Bose–Hubbard model on the Kekulé honeycomb lattice at fixed chemical potential: moment bootstrap

Each site of the infinite Kekulé honeycomb lattice (disjoint hexagons, joined by link bonds) holds any number of bosons, n = b†b. A site has 2 hexagon bonds and 1 link bond.
H = −Σ_hexagon (b_i†b_j + h.c.) − ¼ Σ_link (b_i†b_j + h.c.) + 10 Σ n_i(n_i − 1) − 4 Σ n_i.
Bound e, the lowest energy per site over all particle numbers.

Bounds and proved ranges are rounded outwards (lower ends down, upper ends up). Gaps come from the rounded bounds.

For a first lower bound, dropping (b_i − b_j)†(b_i − b_j) ≥ 0 from every bond leaves 10n(n − 1) − (25/4)n on each site. For n = 0, 1, 2, … this convex function starts 0, −25/4, 15/2, 165/4, so e ≥ −25/4.

Trial states give the upper bounds −4 from mean-field theory, which has n = 1; −4.1335 from a product of clusters of 4 sites. A pair gas starts from n = 1 everywhere, with energy −4. Exciting a bond to the normalized first-order correction to its two sites costs Δ = 20, with matrix element τ = 2 and 1/2 on hexagon and link bonds. Let ψ be the square root of a distribution that excites disjoint bonds with weight y² each, y = 0.097 and 0.024. As ψ ≥ 0 and no off-diagonal element of H is positive, other hops can be dropped, and a bond that is excited with probability w adds at most w(Δ − 2τ/y). The monomer–dimer recursion gives w ≥ 0.009141 and 0.0005548. With 1 and 1/2 bonds per site that adds at most −0.2001, so e ≤ −4.2001.

The bootstrap works with the moments of a large periodic lattice's ground state, which stays a ground state when averaged over the space group, complex conjugation and the global phase. Let 1 be a neighbour of site 0 across a hexagon bond and 2 be a neighbour across a link bond, and average over the choices. Then
e = −4⟨n⟩ + 10⟨b†²b²⟩ − 2⟨b₀†b₁⟩ − ¼⟨b₀†b₂⟩.
Minimizing this under constraints that the ground state obeys gives a lower bound. For any operators O, the matrix ⟨O†O′⟩ is positive (positivity), and ⟨[H, O]⟩ = 0 (stationarity). As no O can lower the energy, the matrix G(O, O′) = ½⟨O†[H, O′] + O′†[H, O]⟩ is positive too (stability). For example,
G(b, b) = 4⟨n⟩ − 20⟨b†²b²⟩ + 2⟨b₀†b₁⟩ + ¼⟨b₀†b₂⟩
G(b†, b†) = −4 + 36⟨n⟩ + 20⟨b†²b²⟩ − 2⟨b₀†b₁⟩ − ¼⟨b₀†b₂⟩
G(n, n) = 2⟨b₀†b₁⟩ + ¼⟨b₀†b₂⟩
G(b², b²) = −12⟨b†²b²⟩ − 40⟨b†³b³⟩ + 4⟨b₀†²b₀b₁⟩ + ½⟨b₀†²b₀b₂⟩
G(b†b², b†b²) = −16⟨b†²b²⟩ − 56⟨b†³b³⟩ − 20⟨b†⁴b⁴⟩ + 4⟨b₀†²b₀b₁⟩ + ½⟨b₀†²b₀b₂⟩ + 2⟨b₀†³b₀²b₁⟩ + ¼⟨b₀†³b₀²b₂⟩
G(b†², b†²) = 24 + 288⟨n⟩ + 252⟨b†²b²⟩ + 40⟨b†³b³⟩ − 8⟨b₀†b₁⟩ − ⟨b₀†b₂⟩ − 4⟨b₀†²b₀b₁⟩ − ½⟨b₀†²b₀b₂⟩
G(b, b†b²) = −16⟨b†²b²⟩ − 20⟨b†³b³⟩ + 2⟨b₀†²b₀b₁⟩ + ¼⟨b₀†²b₀b₂⟩

The first rung is positivity for the operators 1, b₀², b₀³, and b, b† and n on site 0 and its 3 neighbours. Later rungs add stationarity and stability, which grow with the moments in use, and these groups of operators with their adjoints (not counting any that the first rung has):
hops (6 operators): b_i†b_j, n_j on bonds at site 0
far (30 operators): b within three steps
two-step (18 operators): b_i†b_k for two-step paths that contain site 0
cubics (32 operators): b_i, n_i b_i, n_i b_j, b_i†b_j² on the hops' bonds
pairs (13 operators): b_i², b_i b_j there
quartics (19 operators): b_i†²b_i², b_i†²b_i b_j, n_i n_j there
integers: ⟨O†(n₀ − m)(n₀ − m − 1)O′⟩ is positive, for m = 0…3 and O of degree 2 or less
Each dual certificate is checked in interval arithmetic. Its residual is controlled by a priori bounds ⟨b†ᵏbᵏ⟩ ≤ 1.4, 0.42, 0.095, 0.034, … for k = 1, 2, …, which follow from G(bᵏ, bᵏ) ≥ 0.

Each row keeps the earlier constraints. Where there was a choice, the first column shows the gap that each candidate would leave, and the best was taken. Gaps to −4.2001 are relative to the size of the best trial state's retained hopping energy, which is 0.389.
gap if added | added | moments | largest matrix | e ≥ | gap | seconds (other candidates excluded)
– | first rung | 11 | 5 | −6.2501 | 527% | 0.04
– | stationarity and stability | 20 | 5 | −6.2501 | 527% | 0.03
hops 137%, far 527%, two-step 363%, cubics 26%, pairs 527%, quartics 527%, integers 525%* | cubics | 78 | 20 | −4.3012 | 26% | 0.09
hops 26%, far 15%, two-step 25%, pairs 19%, quartics 26%, integers 15% | far | 186 | 35 | −4.2571 | 15% | 0.2
hops 14%, two-step 15%, pairs 5.1%, quartics 14%, integers 4.7% | integers | 255 | 35 | −4.2182 | 4.7% | 0.3
hops 4.7%, two-step 4.7%, pairs 4.6%, quartics 4.7% | pairs | 287 | 35 | −4.2181 | 4.6% | 0.7
hops 4.6%, two-step 4.6%, quartics 4.4% | quartics | 321 | 35 | −4.2173 | 4.4% | 0.4
hops 4.2%, two-step 4.3% | hops | 865 | 35 | −4.2163 | 4.2% | 2
– | two-step | 874 | 48 | −4.2145 | 3.7% | 3
The last rung has 128 stationarity equations. Its gap is 45% without stability, 6.9% without cubics, 6.7% without far, 4.6% without quartics, 4.3% without hops, 4.2% without two-step, 4.0% without integers, 3.9% without stationarity and still 3.7% without pairs. An asterisk means that the solver stalled short of the optimum, and the entry is the best that was certified with those constraints or some of them.

Some optimal moments of the first and last rungs follow. They are uncertified, and quantities at an optimum use their unrounded values. Extremizing a moment on the last rung, with the energy held below the best trial state's, proves a range for it. A dash marks a first-rung moment that isn't in e.
moment | first rung | last rung | proved range
⟨n⟩ | 1.000 | 0.996 | 0.983 to 1.001
⟨b†²b²⟩ | 0.0000 | 0.0215 | 0.0188 to 0.0237
⟨b₀†b₁⟩ | 1.000 | 0.213 | 0.189 to 0.233
⟨b₀†b₂⟩ | 1.000 | 0.073 | 0.016 to 0.115
⟨n₀n₁⟩ | – | 0.982 | 0.955 to 0.993
⟨b†³b³⟩ | – | 0.00014 | 0.00003 to 0.00022
At the last optimum, G(b, b†b²)² ≤ G(b, b) G(b†b², b†b²) reads 0.129² ≤ 4.00 × 0.0859. The bounds leave open whether the density is exactly 1. Maximizing e under the same constraints, with no trial state, gives e ≤ −4.1459. In all, −4.2145 ≤ e ≤ −4.2001. Fitted to the last rung's moments, the operator A ≈ b₀ + 23.8n₀b₀ − 2.35 Σ_hexagon b_j − 0.87 Σ_link b_j − 0.043n₀ Σ_hexagon b_j + 0.27n₀ Σ_link b_j − 1.81 Σ_hexagon n_j b_j + 0.0099 Σ_link n_j b_j has ⟨A†A⟩ = 0.064 before rounding, against 1.0 for its first term alone, so its square is a nearly tight constraint.

With stationarity, stability, cubics, far and integers added, at other chemical potentials:
coefficient of Σ n | e ≥ | trial state's e | ⟨n⟩
1 | −0.36 | −0.24 | 0.21 to 0.56
−9 | −9.218 | −9.200 | 0.9963 to 1.0056
−14 | −14.235 | −14.200 | 0.998 to 1.047